Free energy of a mixed-spin Heisenberg cluster of five sites

Quantum spins a, b, c, d of size 2 and e of size 3/2 have H = ΣJ S·S′ = a·e + b·e + c·e + d·e − 2 (b·c + b·d + c·d). With ħ and Boltzmann's constant 1, bound F = −T ln Z at T = 8.

Bounds are rounded outwards (lower ones down, upper ones up), and the gaps between them come from the printed numbers.

There are 5⁴ × 4 = 2500 states. With X = S(S + 1) = 6 and 15/4, the means mₙ of Hⁿ over them are m₁ = 0, m₂ = ΣJ²XX′/3 = (4×(15/4)×6 + 3×4×6²)/3 = 174 and, with four triangles, bcd, bce, bde and cde, m₃ = (2/3)ΣΠ(JX) − ΣJ³XX′/6 = (2/3)(−1728 − 3×270) − (−774)/6 = −1563. Exact integer traces give the next ones as 841971/10, −7125603/4, 2686561419/40, −156341970183/80.

Adding angular momenta, e·(a + b + c + d) ≥ −27/2, −2 c·(b + d) ≥ −16 and −2 b·d ≥ −8, so H ≥ −75/2. Likewise e·(a + b + c + d) ≤ 12 and −2 (b·c + b·d + c·d) ≤ 18, so H ≤ 30.

Z/2500 is the mean over the spectrum of φ(x) = exp(−(1/8)x), whose derivatives alternate in sign. A Gauss, Radau or Lobatto rule replaces the spectrum by a few weighted nodes with the same first K moments. It fixes none, one or both of those two ends as nodes, and the others are the roots of an orthogonal polynomial. By Hermite's remainder it overestimates Z if it has a node at −75/2, and otherwise underestimates it.
K = 2: Radau gives (232/2107) φ(−75/2) + 0.8899 φ(116/25) ≈ 11.956 + 0.498, so F ≥ −82.769.
   Radau gives (150/179) φ(−29/5) + (29/179) φ(30) ≈ 1.730 + 0.004, so F ≤ −66.995.
K = 3: Lobatto gives 0.07144 φ(−75/2) + 0.8469 φ(86/317) + 0.08164 φ(30) ≈ 7.757 + 0.819 + 0.002, so F ≥ −79.786.
   Gauss, from the roots of 58x² + 521x − 10092, gives 0.3388405 φ(−18.42596) + 0.6612 φ(9.443) ≈ 3.3906 + 0.2031, so F ≤ −72.825.
K = 4: Radau, from the roots of 173110x² − 106705x − 22410804, gives 0.034264 φ(−75/2) + 0.43950 φ(−11.074) + 0.5262 φ(11.69) ≈ 3.7204 + 1.7544 + 0.1221, so F ≥ −76.371.
   Radau, from the roots of 96230x² + 1529095x − 12888852, gives 0.24446 φ(−21.983) + 0.7233 φ(6.093) + 0.03224 φ(30) ≈ 3.8159 + 0.3377 + 0.0008, so F ≤ −73.985.
K = 5: Lobatto, from the roots of x² + 5.2100x − 131.04, gives 0.026688 φ(−75/2) + 0.34963 φ(−14.345) + 0.6084 φ(9.135) + 0.01528 φ(30) ≈ 2.8978 + 2.1006 + 0.1942 + 0.0004, so F ≥ −75.771.
   Gauss, from the roots of x³ + 18.884x² − 314.26x − 1722.8, gives 0.11568 φ(−27.928) + 0.4845 φ(−4.541) + 0.3998 φ(13.58) ≈ 3.7965 + 0.8547 + 0.0732, so F ≤ −75.014.
K = 6: Radau, from the roots of x³ + 5.2920x² − 305.88x + 36.796, gives 0.01792 φ(−75/2) + 0.19368 φ(−20.385) + 0.4837 φ(0.1206) + 0.3047 φ(14.97) ≈ 1.946 + 2.476 + 0.476 + 0.047, so F ≥ −75.380.
   Radau, from the roots of x³ + 26.299x² − 196.44x − 2716.0, gives 0.086247 φ(−29.832) + 0.41422 φ(−7.9373) + 0.4925 φ(11.47) + 0.007063 φ(30) ≈ 3.5911 + 1.1172 + 0.1174 + 0.0002, so F ≤ −75.184.

Twenty traces took 3 s. Gaps are relative to −T ln 2500 − F, which is 12.7 at the last row's midpoint, and K = 11 is skipped.
K | F ≥ | F ≤ | gap
6 | −75.380 | −75.184 | 1.5%
7 | −75.331 | −75.285 | 0.36%
8 | −75.3070 | −75.2975 | 0.075%
9 | −75.3046 | −75.3028 | 0.014%
10 | −75.30361 | −75.30331 | 0.0024%
12 | −75.3035066 | −75.3035001 | 5.1×10⁻⁵%
For the lower bound at K = 6, the bond-by-bond floor −42 gives −75.454.

The susceptibility has χT = tr M²e^(−H/T)/Z, with M = ΣSᶻ. The same rules bound that trace, on the spectrum weighted by M², and it is divided by the opposite bound on Z. The mean of M² over all states is ΣX/3 = 37/4, that of M²H is (2/9)ΣJXX′ = −28, and higher powers of H give 3631/2, −495599/20, 39145547/40, −1893160631/80. With K = 12:
T | F ≥ | F ≤ | χT ≥ | χT ≤
32 | −253.327 | −253.326 | 10.196 | 10.197
16 | −131.443 | −131.442 | 11.130 | 11.131
8 | −75.304 | −75.303 | 12.255 | 12.256
4 | −52.557 | −52.553 | 12.84 | 12.86
2 | −43.91 | −43.79 | 13.25 | 14.63